Critical couplings of the tail 1/r^(5/2) outside a hard core, from Birman–Schwinger traces

In the continuum in three dimensions, H = −∇² − g v(r) (ħ = 1, mass ½), with v(r) = 1/r^(5/2) outside a hard core at r = 1, where the wavefunction vanishes. Bound states with ℓ = 3 appear at couplings g₁ < g₂ < …. Bound the first two from the sums Tₙ = Σⱼ gⱼ⁻ⁿ, then repeat for ℓ = 4 and for ℓ = 5.

Bounds are rounded outwards (lower ones down, upper ones up). Percentages come from the printed numbers.

At zero energy the decaying radial function is f/r⁴, with f″ − 6f′/r = −g v f and f(∞) = 1. It fits the core when the Jost function D(g) = f(1) vanishes. In f = Σ(−g)ⁿfₙ, with f₀ = 1, the step from v fₙ to fₙ₊₁ turns r^(−p) into r^(2−p)/((p − 2)(p + 5)). With D = Σ(−g)ⁿdₙ:

v f₀ = 1/r^(5/2)
f₁ = 4/(15√r)
d₁ = 4/15 ≈ 0.2666667
v f₁ = 4/(15r³)
f₂ = 1/(30r)
d₂ = 1/30 ≈ 0.03333333
v f₂ = 1/(30r^(7/2))
f₃ = 2/(765r^(3/2))
d₃ = 2/765 ≈ 0.002614379
v f₃ = 2/(765r⁴)
f₄ = 1/(6885r²)
d₄ = 1/6885 ≈ 0.0001452433
d₅ = 4/654075, d₆ = 2/9811125

Decimals are shown rounded, and later steps use unrounded values. D is the determinant Π(1 − g/gⱼ) of a positive kernel, so T₁ = d₁, T₂ = d₁T₁ − 2d₂, and so on by Newton's identities:

T₂ = 16/225 − 1/15 = 1/225 ≈ 0.004444444
T₃ = 4/3375 − 2/225 + 2/255 = 8/57375 ≈ 0.0001394336
T₄ = 32/860625 − 1/6750 + 8/11475 − 4/6885 = 1/191250 ≈ 5.228758×10⁻⁶
T₅ ≈ 2.120042×10⁻⁷, T₆ ≈ 8.949424×10⁻⁹

Positivity means Tₙ^(−1/n) < g₁ < Tₙ₋₁/Tₙ. By Bonferroni's inequalities, the first zero of D cut off at order n is a lower bound for odd n and an upper one for even n. A validated node count gives 22.325 < g₁ < 22.326, and brackets give each printed bound's relative error, from the middle of that interval.

n | Tₙ^(−1/n) | Tₙ₋₁/Tₙ | zero at order n
1 | 3.7 (83%) | none | 3.7 (83%)
2 | 15.0 (33%) | 60.0 (169%) | none
3 | 19.2 (14%) | 31.9 (43%) | 6.2 (72%)
4 | 20.9 (6.4%) | 26.7 (20%) | none
5 | 21.61 (3.2%) | 24.7 (11%) | 8.8 (61%)
6 | 21.94 (1.7%) | 23.7 (6.2%) | none

Four traces also define a 2×2 Ritz problem, (T₁ − gT₂)(T₃ − gT₄) = (T₂ − gT₃)², or g² − 204g + 4590 = 0. Its roots G₁ ≈ 25.7504 and G₂ ≈ 178.25 give g₁ ≤ 25.8, 1.3 times closer than T₃/T₄, and g₂ ≤ 179. Taking G₂⁻⁴ ≈ 9.91×10⁻¹⁰ out of T₄ raises that trace's bound from 20.91223 to g₁ ≥ 20.91322, which removes 0.070% of its error. Taking G₁⁻⁴ ≈ 2.2744×10⁻⁶ out of T₄ gives g₂ ≥ 24.1, which is 28% below the node count's g₂ ≈ 33.396.

For ℓ = 4, the divisor is (p − 2)(p + 7):
v f₀ = 1/r^(5/2)
f₁ = 4/(19√r)
d₁ = 4/19 ≈ 0.2105263
v f₁ = 4/(19r³)
f₂ = 2/(95r)
d₂ = 2/95 ≈ 0.02105263
v f₂ = 2/(95r^(7/2))
f₃ = 8/(5985r^(3/2))
d₃ = 8/5985 ≈ 0.001336675
v f₃ = 8/(5985r⁴)
f₄ = 4/(65835r²)
d₄ = 4/65835 ≈ 0.00006075796
T₂ = 16/361 − 4/95 = 4/1805 ≈ 0.002216066
T₃ = 16/34295 − 8/1805 + 8/1995 = 32/720195 ≈ 0.00004443241
T₄ = 128/13683705 − 8/171475 + 32/113715 − 16/65835 = 808/752603775 ≈ 1.073606×10⁻⁶
Then g² − 315g + 21945/2 = 0, so 31.0 ≤ g₁ ≤ 39.9 and, from T₄, 34.8 ≤ g₂ ≤ 276.

For ℓ = 5, the divisor is (p − 2)(p + 9):
v f₀ = 1/r^(5/2)
f₁ = 4/(23√r)
d₁ = 4/23 ≈ 0.1739130
v f₁ = 4/(23r³)
f₂ = 1/(69r)
d₂ = 1/69 ≈ 0.01449275
v f₂ = 1/(69r^(7/2))
f₃ = 4/(5175r^(3/2))
d₃ = 4/5175 ≈ 0.0007729469
v f₃ = 4/(5175r⁴)
f₄ = 2/(67275r²)
d₄ = 2/67275 ≈ 0.00002972873
T₂ = 16/529 − 2/69 = 2/1587 ≈ 0.001260239
T₃ = 8/36501 − 4/1587 + 4/1725 = 16/912525 ≈ 0.00001753377
T₄ = 64/20988075 − 2/109503 + 16/119025 − 8/67275 = 242/818534925 ≈ 2.956502×10⁻⁷
Then g² − 450g + 22425 = 0, so 42.8 ≤ g₁ ≤ 57.1 and, from T₄, 47.2 ≤ g₂ ≤ 393.

In these two cases node counts give g₁ ≈ 33.805 and 47.499, and g₂ ≈ 47.948 and 64.845, so g₂/g₁ goes from 1.50 to 1.42 and 1.37. Bargmann's 1/T₁ now falls short of g₁ by 86% and 88%, and T₂^(−1/2) by 37% and 41%. These intervals don't order the second ℓ = 3 level and the first ℓ = 5 level, which the node count puts at g ≈ 33.396 and 47.499.